The equation of state of the ionic t–V model on the rectangular lattice

Spinless fermions move on an infinite two-dimensional lattice with sites A and B in each cell. Each cell's bonds, with the far end's cell offset in brackets, are of two types:
  α (chains): A–B, B–A(1,1), with t = 1, V = 2
  β (between chains): B–A(1,0), B–A(0,1), with t = 0.5, V = 1
Each site has four bonds.

  H = Σ_bonds [−t T_ij + V n_i n_j] + Σ_sites ε n_i,

with T_ij = c†_i c_j + h.c. and n_i = c†_i c_i. Here ε = −0.5 on A; ε = 0.5 on B. Let e(n) be the ground-state energy per site at n fermions per site. What do bounds on it prove about the chemical potential, the charge gap at n = 1/2 and phase separation?

Bounds are rounded outwards (lower ones down, upper ones up), and the lines' intercepts down; a tiny safety margin can shift even round values. Percentages come from the printed numbers.

Lower bounds come from Anderson's argument. In a symmetry-averaged state equivalent terms have equal means, so one cell of H − μ Σ n_i has the same mean as any cluster operator h with the same total coefficient for each type of term. That mean is at least the lowest level of h over all particle numbers. The coefficients are optimized on the sites A00 B00 A01 B01 A10 A11, and then on A00 B00 A01 B01 A02 A10 B10 A11 B11 A12 A20 A21 A22, there with T_ij and n_i n_j allowed on further pairs, in 3 s a point. Sites are named by position, so B10 is site B of cell (1,0). Upper bounds are from mean-field states or strips in matrix-product states of bond dimension up to 64. The gap between the two is given relative to the energy that the upper bound gains over uncorrelated sites, filled at random so as to minimize just the on-site terms.

At n = 1/2, with sites numbered from 1 as listed, the coefficients on six sites, at μ = 0.94, round to
  h = −1.1 T_12 − 0.8 T_26 − 0.1 T_34 − 0.44 T_23 − 0.53 T_25 − 0.03 T_46 + 1.14 n_1 n_2 + 2.98 n_2 n_6 − 0.12 n_3 n_4 + 1.78 n_2 n_3 + 0.16 n_2 n_5 + 0.06 n_4 n_6 − 0.23 n_1 − 0.52 n_3 − 0.03 n_5 − 0.66 n_6 − 0.49 n_2 + 0.05 n_4.
With 0, 1, 2, … fermions the lowest levels are about 0.00, −1.961, −1.959, −1.938, −1.959, −1.945, 4.12. The proved minimum gives e ≥ [−1.9615 + 0.94]/2 ≥ −0.511. A separate certificate, not shown, has less rounded coefficients, and its own minimum over all particle numbers gives −0.510.

The table's other lower bounds, including all those on 13 sites, come from separate certificates that are not shown. Unless stated otherwise, what follows uses the better lower bound in each row. Each certificate holds at every density, as a line of slope μ below e(n).
n | lower bound, 6 sites | lower bound, 13 sites | upper bound | uncorrelated sites | gap | the better bound's line
1/6 | −0.501 | −0.407 | −0.366 | −0.083 | 14% | −0.152 − 1.532n
1/4 | −0.611 | −0.510 | −0.439 | −0.125 | 23% | −0.274 − 0.947n
1/3 | −0.633 | −0.552 | −0.467 | −0.167 | 28% | −0.583 + 0.093n
1/2 | −0.510 | −0.472 | −0.467 | −0.250 | 2.3% | −1.394 + 1.844n
2/3 | 0.269 | 0.447 | 0.535 | 0.833 | 30% | −3.678 + 6.187n
3/4 | 0.842 | 0.990 | 1.061 | 1.375 | 23% | −4.134 + 6.831n
5/6 | 1.493 | 1.586 | 1.634 | 1.917 | 17% | −4.642 + 7.473n
Exactly, e(0) = 0 and e(1) = 3.

Since e is convex, its slopes on either side of n lie between those of any chords to a lower and a higher density. The best chords give:
  n = 1/6: μ ≥ (−0.407 − 0)/(1/6) ≥ −2.45 and μ ≤ (−0.439 + 0.407)/(1/12) ≤ −0.38
  n = 1/4: μ ≥ (−0.510 + 0.366)/(1/12) ≥ −1.73 and μ ≤ (−0.467 + 0.510)/0.25 ≤ 0.18
  n = 1/3: μ ≥ (−0.552 + 0.366)/(1/6) ≥ −1.12 and μ ≤ (−0.467 + 0.552)/(1/6) ≤ 0.51
  n = 1/2: μ ≥ (−0.472 + 0.467)/(1/6) ≥ −0.03 and μ ≤ (0.535 + 0.472)/(1/6) ≤ 6.05
  n = 2/3: μ ≥ (0.447 + 0.467)/(1/6) ≥ 5.48 and μ ≤ (1.634 − 0.447)/(1/6) ≤ 7.13
  n = 3/4: μ ≥ (0.990 + 0.467)/0.25 ≥ 5.82 and μ ≤ (1.634 − 0.990)/(1/12) ≤ 7.73
  n = 5/6: μ ≥ (1.586 − 0.535)/(1/6) ≥ 6.30 and μ ≤ (3 − 1.586)/(1/6) ≤ 8.49
The charge gap at n = 1/2, the jump of the slope, is at most 6.05 + 0.03 = 6.08. Chords cannot show that it is positive.

If two densities coexist, e is linear between them. That rules out these pairs, and any that enclose them:
  0 and 1/4: mixed with weights 1/3 and 2/3, they have energy at least −0.340, but e(1/6) ≤ −0.366;
  1/6 and 1/2: mixed with weights 1/2 and 1/2, they have energy at least −0.440, but e(1/3) ≤ −0.467;
  1/3 and 2/3: mixed with weights 1/2 and 1/2, they have energy at least −0.053, but e(1/2) ≤ −0.467;
  1/2 and 5/6: mixed with weights 1/2 and 1/2, they have energy at least 0.557, but e(2/3) ≤ 0.535;
  3/4 and 1: mixed with weights 2/3 and 1/3, they have energy at least 1.660, but e(5/6) ≤ 1.634.

At a given μ the density minimizes e − μn. A line a + sn and a trial value Φ of e − μn then require a + (s − μ)n ≤ Φ.
  At μ = 0.5 the state with n = 1/2 reaches −0.717, so n ≥ (−0.717 + 0.583)/(0.093 − 0.5) ≥ 0.32 and n ≤ (−0.717 + 1.394)/(1.844 − 0.5) ≤ 0.51.
  At μ = 2 the state with n = 1/2 reaches −1.467, so n ≥ (−1.467 + 1.394)/(1.844 − 2) ≥ 0.46 and n ≤ (−1.467 + 3.678)/(6.187 − 2) ≤ 0.53.
  At μ = 4 the state with n = 1/2 reaches −2.467, so n ≥ (−2.467 + 1.394)/(1.844 − 4) ≥ 0.49 and n ≤ (−2.467 + 3.678)/(6.187 − 4) ≤ 0.56.
  At μ = 5.5 the state with n = 1/2 reaches −3.217, so n ≥ (−3.217 + 1.394)/(1.844 − 5.5) ≥ 0.49 and n ≤ (−3.217 + 3.678)/(6.187 − 5.5) ≤ 0.68.